Do the charges −1, −0.95 and 1 bind at masses 1, 0.9 and 1/4?

In the 3D continuum (ħ = 1), three particles with masses 1, 0.9 and 1/4 and charges −1, −0.95 and 1 have
H = p₁²/2 + 5p₂²/9 + 2p₃² + 0.95/r₁₂ − 1/r₁₃ − 0.95/r₂₃.
E is the bottom of the spectrum at zero total momentum.

Final and intermediate bounds are rounded outwards (lower ones down, upper ones up), with their coefficients rounded in the safe direction. Percentages come from the printed numbers.

1. The threshold. The atom 13 has reduced mass 0.2 and energy −0.1 and the atom 23 has reduced mass 9/46 and energy −3249/36800, so binding means E < −0.1.

2. One exponential. Any state's mean energy bounds E from above. Put r₁₂ = x + y, r₁₃ = x + z, r₂₃ = y + z, with volume r₁₂r₁₃r₂₃ dx dy dz. For the weight exp(−αx − βy − γz), let Π = αβγ. In units of 1/Π³, the overlap (the integral of 1) is 2(α + β + γ)(αβ + αγ + βγ) − 4Π, and the integral of 1/r₁₂ is 2α²β² + (α + β + γ)Π. By parts, ψ = e^(−F) has ⟨p²⟩ = ⟨∇²F⟩/2. Between two exponentials with exponents a, b and a′, b′ at a particle, its p² gives (a + b)(a′ + b′) − (ab′ + a′b)(1 − cos θ), with θ the angle there, and the integral of 1 − cos θ₁ is 4α²(β + γ). Take ψ = exp(−r₁₂/2 − 13r₁₃/2).
ψ² has (α, β, γ) = (14, 1, 13), Π = 182 and overlap 2·28·209 − 4·182 = 10976. 1/r₁₂ gives 2·14² + 5096 = 5488, 1/r₁₃ gives 2·182² + 5096 = 71344 and 1/r₂₃ gives 2·13² + 5096 = 5434.
Then p₁² gives (1/2)·5488 + (13/2)·71344 = 466480, p₂² gives (1/2)·5488 = 2744 and p₃² gives (13/2)·71344 = 463736. The kinetic energy is (1/2)·466480 + (5/9)·2744 + 2·463736 = 10460128/9 and the net attraction is −0.95·5488 + 71344 + 0.95·5434 = 71292.7.
Multiplying the exponents by λ gives ⟨H⟩ ≤ 105.89λ² − 6.4953λ. At λ ≈ 0.03067, E ≤ −6.4953²/(4·105.89) ≤ −0.09960. That is 0.40% above −0.1.

3. Two exponentials. Take ψ = φ + 0.9χ, with φ = exp(−4r₁₃ − 10r₂₃) and χ = exp(−r₁₂ − 10r₁₃ − r₂₃).
φ² has (α, β, γ) = (8, 20, 28), Π = 4480 and overlap 2·56·944 − 4·4480 = 87808. 1/r₁₂ gives 2·160² + 250880 = 302080, 1/r₁₃ gives 2·224² + 250880 = 351232 and 1/r₂₃ gives 2·560² + 250880 = 878080.
Then p₁² gives 4·351232 = 1404928, p₂² gives 10·878080 = 8780800 and p₃² gives 4·351232 + 10·878080 = 10185728. The kinetic energy is (1/2)·1404928 + (5/9)·8780800 + 2·10185728 = 233569280/9 and the net attraction is −0.95·302080 + 351232 + 0.95·878080 = 898432.
φχ has (α, β, γ) = (15, 12, 25), Π = 4500 and overlap 2·52·855 − 4·4500 = 70920. 1/r₁₂ gives 2·180² + 234000 = 298800, 1/r₁₃ gives 2·375² + 234000 = 515250 and 1/r₂₃ gives 2·300² + 234000 = 414000. The three 1 − cos θ give 33300, 23040 and 67500.
Then p₁² gives 44·70920 − 4·33300 = 2987280, p₂² gives 20·70920 − 10·23040 = 1188000 and p₃² gives 154·70920 − 104·67500 = 3901680. The kinetic energy is (1/2)·2987280 + (5/9)·1188000 + 2·3901680 = 9957000 and the net attraction is −0.95·298800 + 515250 + 0.95·414000 = 624690.
χ² has (α, β, γ) = (22, 4, 22), Π = 1936 and overlap 2·48·660 − 4·1936 = 55616. 1/r₁₂ gives 2·88² + 92928 = 108416, 1/r₁₃ gives 2·484² + 92928 = 561440 and 1/r₂₃ gives 2·88² + 92928 = 108416.
Then p₁² gives 108416 + 10·561440 = 5722816, p₂² gives 108416 + 108416 = 216832 and p₃² gives 10·561440 + 108416 = 5722816. The kinetic energy is (1/2)·5722816 + (5/9)·216832 + 2·5722816 = 129847520/9 and the net attraction is −0.95·108416 + 561440 + 0.95·108416 = 561440.
Relative to φ², the other two have the weights 1.8·(224/225)³ ≈ 1.7761065 and 0.81·(280/121)³ ≈ 10.036979. The sums are about 771986.1 for the norm, 188445400 for the kinetic energy and 7643109 for the attraction.
Multiplying the exponents by λ gives ⟨H⟩ ≤ 244.105λ² − 9.90057λ. At λ ≈ 0.02028, E ≤ −9.90057²/(4·244.105) ≤ −0.10038.

Result: E ≤ −0.10038. The system is bound by at least 0.10038 − 0.1 = 0.00038, or about 0.38% of the atom's binding energy, which step 2's state missed. A large basis gives −0.10357 (uncertified), so the proof finds about 11% of the binding.
Step 3's state has ⟨1/r₁₂⟩ ≤ 0.0505, ⟨1/r₁₃⟩ ≈ 0.181 and ⟨1/r₂₃⟩ ≈ 0.0710. So it stays below −0.1 while the coefficient of 1/r₁₂ is under 0.95 + 0.00038/0.0505 ≥ 0.9575.

Second case. Three particles with masses 1, 0.9 and 1/4 and charges −1, −1 and 1.05 have
H = p₁²/2 + 5p₂²/9 + 2p₃² + 1/r₁₂ − 1.05/r₁₃ − 1.05/r₂₃.

1. The threshold. The atom 13 has reduced mass 0.2 and energy −0.11025 and the atom 23 has reduced mass 9/46 and energy −3969/36800, so binding means E < −0.11025. Far away, particle 2 feels −1/(20r), which guarantees some binding but not how much.

2. One exponential. Take ψ = exp(−r₁₂/2 − 7r₁₃ − r₂₃/2).
ψ² has (α, β, γ) = (15, 2, 15), Π = 450 and overlap 2·32·285 − 4·450 = 16440. 1/r₁₂ gives 2·30² + 14400 = 16200, 1/r₁₃ gives 2·225² + 14400 = 115650 and 1/r₂₃ gives 2·30² + 14400 = 16200.
Then p₁² gives (1/2)·16200 + 7·115650 = 817650, p₂² gives (1/2)·16200 + (1/2)·16200 = 16200 and p₃² gives 7·115650 + (1/2)·16200 = 817650. The kinetic energy is (1/2)·817650 + (5/9)·16200 + 2·817650 = 2053125 and the net attraction is −16200 + 1.05·115650 + 1.05·16200 = 244485/2.
Multiplying the exponents by λ gives ⟨H⟩ ≤ 124.886λ² − 7.43567λ. At λ ≈ 0.02977, E ≤ −7.43567²/(4·124.886) ≤ −0.11067. That is 0.38% below −0.11025.

3. Two exponentials. Take ψ = φ + 0.8χ, with φ = exp(−4r₁₃ − 11r₂₃) and χ = exp(−r₁₂ − 11r₁₃ − 2r₂₃).
φ² has (α, β, γ) = (8, 22, 30), Π = 5280 and overlap 2·60·1076 − 4·5280 = 108000. 1/r₁₂ gives 2·176² + 316800 = 378752, 1/r₁₃ gives 2·240² + 316800 = 432000 and 1/r₂₃ gives 2·660² + 316800 = 1188000.
Then p₁² gives 4·432000 = 1728000, p₂² gives 11·1188000 = 13068000 and p₃² gives 4·432000 + 11·1188000 = 14796000. The kinetic energy is (1/2)·1728000 + (5/9)·13068000 + 2·14796000 = 37716000 and the net attraction is −378752 + 1.05·432000 + 1.05·1188000 = 1322248.
φχ has (α, β, γ) = (16, 14, 28), Π = 6272 and overlap 2·58·1064 − 4·6272 = 98336. 1/r₁₂ gives 2·224² + 363776 = 464128, 1/r₁₃ gives 2·448² + 363776 = 765184 and 1/r₂₃ gives 2·392² + 363776 = 671104. The three 1 − cos θ give 43008, 34496 and 94080.
Then p₁² gives 48·98336 − 4·43008 = 4548096, p₂² gives 33·98336 − 11·34496 = 2865632 and p₃² gives 195·98336 − 129·94080 = 7039200. The kinetic energy is (1/2)·4548096 + (5/9)·2865632 + 2·7039200 = 161500192/9 and the net attraction is −464128 + 1.05·765184 + 1.05·671104 = 1043974.4.
χ² has (α, β, γ) = (24, 6, 26), Π = 3744 and overlap 2·56·924 − 4·3744 = 88512. 1/r₁₂ gives 2·144² + 209664 = 251136, 1/r₁₃ gives 2·624² + 209664 = 988416 and 1/r₂₃ gives 2·156² + 209664 = 258336.
Then p₁² gives 251136 + 11·988416 = 11123712, p₂² gives 251136 + 2·258336 = 767808 and p₃² gives 11·988416 + 2·258336 = 11389248. The kinetic energy is (1/2)·11123712 + (5/9)·767808 + 2·11389248 = 28766912 and the net attraction is −251136 + 1.05·988416 + 1.05·258336 = 1057953.6.
Relative to φ², the other two have the weights 1.6·(165/196)³ ≈ 0.954560812 and 0.64·(55/39)³ ≈ 1.79504037. The sums are about 360750.3 for the norm, 106482900 for the kinetic energy and 4217854 for the attraction.
Multiplying the exponents by λ gives ⟨H⟩ ≤ 295.171λ² − 11.6918λ. At λ ≈ 0.01981, E ≤ −11.6918²/(4·295.171) ≤ −0.11577.

Result: E ≤ −0.11577. The system is bound by at least 0.11577 − 0.11025 = 0.00552, or about 5.0% of the atom's binding energy. A large basis gives −0.12096 (uncertified), so the proof finds about 52% of the binding.
Step 3's state has ⟨1/r₁₂⟩ ≤ 0.0699, ⟨1/r₁₃⟩ ≈ 0.161 and ⟨1/r₂₃⟩ ≈ 0.126. So it stays below −0.11025 while the coefficient of 1/r₁₂ is under 1 + 0.00552/0.0699 ≥ 1.078.